Chiral XY chain with a biquadratic coupling in the potential 0.4(1 − cos 2x) + 0.2(1 − cos 3x)

An infinite classical chain has planar spins at angles xᵢ, and H = Σ [W(xᵢ₊₁ − xᵢ) + V(xᵢ)], with W(d) = 1 − cos(d − a) + 0.5(1 − cos 2d) and V(x) = 0.4(1 − cos 2x) + 0.2(1 − cos 3x). Bound the least energy per site, E₀, over all configurations and mean twists, for a = 30°, 60°, 100°, 110°, 145° and 170°.

Bounds are rounded outwards (lower ones down, upper ones up) after allowing for numerical error, so even a round value can move by one in the last place. Gaps come from the printed bounds.

Give the link from x to y the energy W(y − x) + (V(x) + V(y))/2 + u(y) − u(x). For any bounded u the last two terms telescope, so the cheapest link bounds E₀ from below. The symmetry (x, y) → (−y, −x) allows an odd u, so take u = Σ bₘ sin mx, with m = 1 to n. A linear program chooses the bₘ, and interval arithmetic on a refined grid, with a bound on the curvature between its points, proves each minimum. By periodicity only |y − x − a| ≤ π matters.

For a = 30°, the trial state, from a search of periodic ones, has every x = 0°. It gives E₀ ≤ 0.13398, while states with mean steps of 51.4° and 60° lie 497% and 539% higher (such comparisons use unrounded energies, and omit rivals with periods over 7 sites, which can lie closer or slightly lower). With u = 0 a cheapest link runs from about −4° to 4°, and changes sin x by 0.14, which a chain cannot do on average. Percentages are relative to the upper bound.

n | bₘ | lower bound | gap
0 | – | 0.1003 | 25%
1 | 0.5 | 0.13397 | 0.0075%

For a = 60°, the trial state has every x = 0°. It gives E₀ ≤ 0.50001, while states with mean steps of 51.4° and 60° lie 71% and 75% higher. With u = 0 a cheapest link runs from about −7° to 7°, and changes sin x by 0.24.

n | bₘ | lower bound | gap
0 | – | 0.388 | 22%
1 | 0.55 | 0.4851 | 3.0%
2 | 0.686, 0.084 | 0.49997 | 0.0080%

For a = 100°, the trial state takes x = 12.5°, 180°, 347.5° and repeats 360° further on, a mean step of 120°. It gives E₀ ≤ 0.93525, while states with mean steps of 102.9° and 144° lie 1.9% and 2.5% higher. With u = 0 a cheapest link runs from about 1° to 155°, and changes sin x by 0.41.

n | bₘ | lower bound | gap
0 | – | 0.801 | 14%
1 | 0.2 | 0.8377 | 10%
2 | 0.1277, −0.1439 | 0.93219 | 0.33%
3 | 0.0183, −0.1613, 0.0535 | 0.93520 | 0.0053%

For a = 110°, the trial state takes x = 0°, 180° and repeats 360° further on, a mean step of 180°. It gives E₀ ≤ 0.85798, while states with mean steps of 154.3° and 144° lie 0.23% and 0.65% higher. With u = 0 a cheapest link runs from about 0° to 157°, and changes sin x by 0.39.

n | bₘ | lower bound | gap
0 | – | 0.667 | 22%
1 | 0.15 | 0.698 | 19%
2 | −0.018, −0.325 | 0.8333 | 2.9%
3 | −0.058, −0.347, 0.039 | 0.8461 | 1.4%
5 | not listed | 0.85346 | 0.53%
8 | not listed | 0.85738 | 0.070%

For a = 145°, the trial state takes x = 0°, 180° and repeats 360° further on, a mean step of 180°. It gives E₀ ≤ 0.38085, while states with mean steps of 154.3° and 144° lie 47% and 66% higher. With u = 0 a cheapest link runs from about −168° to 0°, and changes sin x by 0.21.

n | bₘ | lower bound | gap
0 | – | 0.3208 | 16%
1 | 0.08 | 0.3299 | 13%
2 | 0, −0.28 | 0.38081 | 0.011%

For a = 170°, the trial state takes x = 0°, 180° and repeats 360° further on, a mean step of 180°. It gives E₀ ≤ 0.21520, while states with mean steps of 154.3° and 144° lie 116% and 163% higher. With u = 0 a cheapest link runs from about −176° to 0°, and changes sin x by 0.070.

n | bₘ | lower bound | gap
0 | – | 0.20995 | 2.4%
1 | 0.026 | 0.21072 | 2.1%
2 | 0, −0.08 | 0.21515 | 0.023%

The lower bounds took 4 s.